An organic radical with 18 nuclei, in a field

An electron spin 1/2 has H = 100 Sᶻ + Σ A S·I (model values, MHz) with 1 × ¹³C (I = 1/2, A = 50), 9 × ¹H (I = 1/2, A = 3), 4 × ²H (I = 1, A = 2), 2 × ¹H (I = 1/2, A = 1) and 2 × ¹⁹F (I = 1/2, A = −10). Bound the lowest energy E at M = Sᶻ + Σ Iᶻ = −17/2, 1/2 and 11/2.

Bounds are rounded outwards (lower ones down, upper ones up), and the pieces' minima and the coefficients in Hψ/ψ are rounded down. Gains and percentages come from the printed bounds.

A star of bonds has no sign problem, so by Perron–Frobenius each group's total spin K is maximal in the lowest state, K = (1/2, 9/2, 4, 1, 1). Give each a piece A S·K + βSᶻ − μm, with m = Sᶻ + Kᶻ. These sum to H − μM if Σβ = 100 + 4μ, and then E ≥ μM + the sum of their minima. Their lower Breit–Rabi levels are −A/4 − μm − ½√(A²(K+½)² + 2Aβm + β²), or AK/2 ± β/2 − μm in the stretched states m = ±(K+½). With μ = 0, β = (91, 4, 3, 2, 0) gives E ≥ −64.416 − 9.929 − 6.245 − 1.687 − 5.000 = −87.277 at every M.

Barta's bound is E ≥ min Hψ/ψ for any ψ > 0, with the off-diagonal elements made negative. View a group as 2K qubits with n up, and take ψ = Π zⁿ. To the diagonal energy, flip-flops add −Σ|A|z(2K − n)/2 with the electron up, and −Σ|A|n/(2z) with it down.

M = −17/2. The basis state Sᶻ = −1/2, Kᶻ = (1/2, −5/2, −4, −1, −1) gives E ≤ −(100 + 50×1/2 − 3×5/2 − 2×4 − 1×1 + 10×1)/2 = −59.25. With μ = −2.1 the minima are:
  A = 50, β = 60.7, at m = 0: −12.5 − ½√(50² + 60.7²) ≥ −51.821
  A = 3, β = 23.6, at m = −3: −0.75 − 6.3 − ½√(15² − 424.8 + 23.6²) ≥ −16.500
  A = 2, β = 13.2, at m = −9/2 (stretched): 4 − 6.6 − 9.45 ≥ −12.050
  A = 1, β = −0.8, at m = −1/2: −0.25 − 1.05 − ½√(1.5² + 0.8 + 0.8²) ≥ −2.261
  A = −10, β = −5.1, at m = −1/2: 2.5 − 1.05 − ½√(15² − 51 + 5.1²) ≥ −5.622
So E ≥ −51.821 − 16.500 − 12.050 − 2.261 − 5.622 + 17.85 = −70.404. With z = (2.8, 1.2, 0.58, 0.22, 1), Hψ/ψ is at least:
  electron up, Σn = 2: −69.81 + 95n₁ + 3.3n₂ + 1.58n₃ + 0.61n₄, least at (0, 0, 0, 0, 2): −69.81
  electron down, Σn = 3: −31.25 − 33.929n₁ − 2.75n₂ − 2.725n₃ − 2.773n₄, least at (1, 0, 0, 2, 0): −70.725
So E ≥ −70.725 by Barta. Diagonalizing 42 states certifies [−66.0709, −66.0708], with ⟨Kᶻ⟩ ≈ (0.43, −2.61, −3.90, −1.00, −0.99).

M = 1/2. The basis state Sᶻ = −1/2, Kᶻ = (1/2, 9/2, −2, −1, −1) gives E ≤ −(100 + 50×1/2 + 3×9/2 − 2×2 − 1×1 + 10×1)/2 = −71.75. With μ = −0.9 the minima are:
  A = 50, β = 69.9, at m = 0: −12.5 − ½√(50² + 69.9²) ≥ −55.471
  A = 3, β = 14, at m = 1: −0.75 + 0.9 − ½√(15² + 84 + 14²) ≥ −11.087
  A = 2, β = 13.5, at m = −1/2: −0.5 − 0.45 − ½√(9² − 27 + 13.5²) ≥ −8.636
  A = 1, β = 1.4, at m = −3/2 (stretched): 0.5 − 0.7 − 1.35 ≥ −1.550
  A = −10, β = −2.4, at m = −3/2 (stretched): −5 + 1.2 − 1.35 ≥ −5.150
So E ≥ −55.471 − 11.087 − 8.636 − 1.550 − 5.150 − 0.45 = −82.344. With z = (2.88, 2.88, 4.07, 1, 1), Hψ/ψ is at least:
  electron up, Σn = 11: −123.19 + 97n₁ + 5.82n₂ + 5.07n₃ + n₄, least at (0, 0, 7, 2, 2): −85.7
  electron down, Σn = 12: −31.25 − 33.681n₁ − 2.021n₂ − 1.246n₃ − n₄, least at (1, 9, 2, 0, 0): −85.612
So E ≥ −85.7 by Barta. Diagonalizing 299 states certifies [−77.224, −77.223], with ⟨Kᶻ⟩ ≈ (0.45, 4.21, −1.72, −0.99, −0.99).

M = 11/2. The basis state Sᶻ = −1/2, Kᶻ = (1/2, 9/2, 3, −1, −1) gives E ≤ −(100 + 50×1/2 + 3×9/2 + 2×3 − 1×1 + 10×1)/2 = −76.75. With μ = −0.6 the minima are:
  A = 50, β = 78, at m = 0: −12.5 − ½√(50² + 78²) ≥ −58.825
  A = 3, β = 9, at m = 4: −0.75 + 2.4 − ½√(15² + 216 + 9²) ≥ −9.774
  A = 2, β = 9, at m = 3/2: −0.5 + 0.9 − ½√(9² + 54 + 9²) ≥ −6.949
  A = 1, β = 3, at m = −1/2: −0.25 − 0.3 − ½√(1.5² − 3 + 3²) ≥ −1.987
  A = −10, β = −1.4, at m = −3/2 (stretched): −5 + 0.7 − 0.9 ≥ −5.200
So E ≥ −58.825 − 9.774 − 6.949 − 1.987 − 5.200 − 3.3 = −86.035. With z = (3.4, 5.2, 8.3, 1, 1), Hψ/ψ is at least:
  electron up, Σn = 16: −201.35 + 110n₁ + 9.3n₂ + 9.3n₃ + n₄, least at (0, 9, 3, 2, 2): −87.75
  electron down, Σn = 17: −31.25 − 32.353n₁ − 1.789n₂ − 1.121n₃ − n₄, least at (1, 9, 7, 0, 0): −87.551
So E ≥ −87.75 by Barta. Diagonalizing 144 states certifies [−81.7559, −81.7558], with ⟨Kᶻ⟩ ≈ (0.46, 4.44, 3.05, −0.99, −0.99).

Each bound's distance from the upper end of E's enclosure, relative to that end's gain below the basis state. The last two bounds optimize a log ψ that is quadratic in the n's:
M | gain | pieces | Barta | quadratic, lower | quadratic, upper
−17/2 | 6.8208 | 64% | 68% | −66.30 (3.4%) | −66.0669 (0.057%)
1/2 | 5.473 | 94% | 155% | −77.59 (6.7%) | −77.212 (0.20%)
11/2 | 5.0058 | 85% | 120% | −81.98 (4.5%) | −81.7540 (0.036%)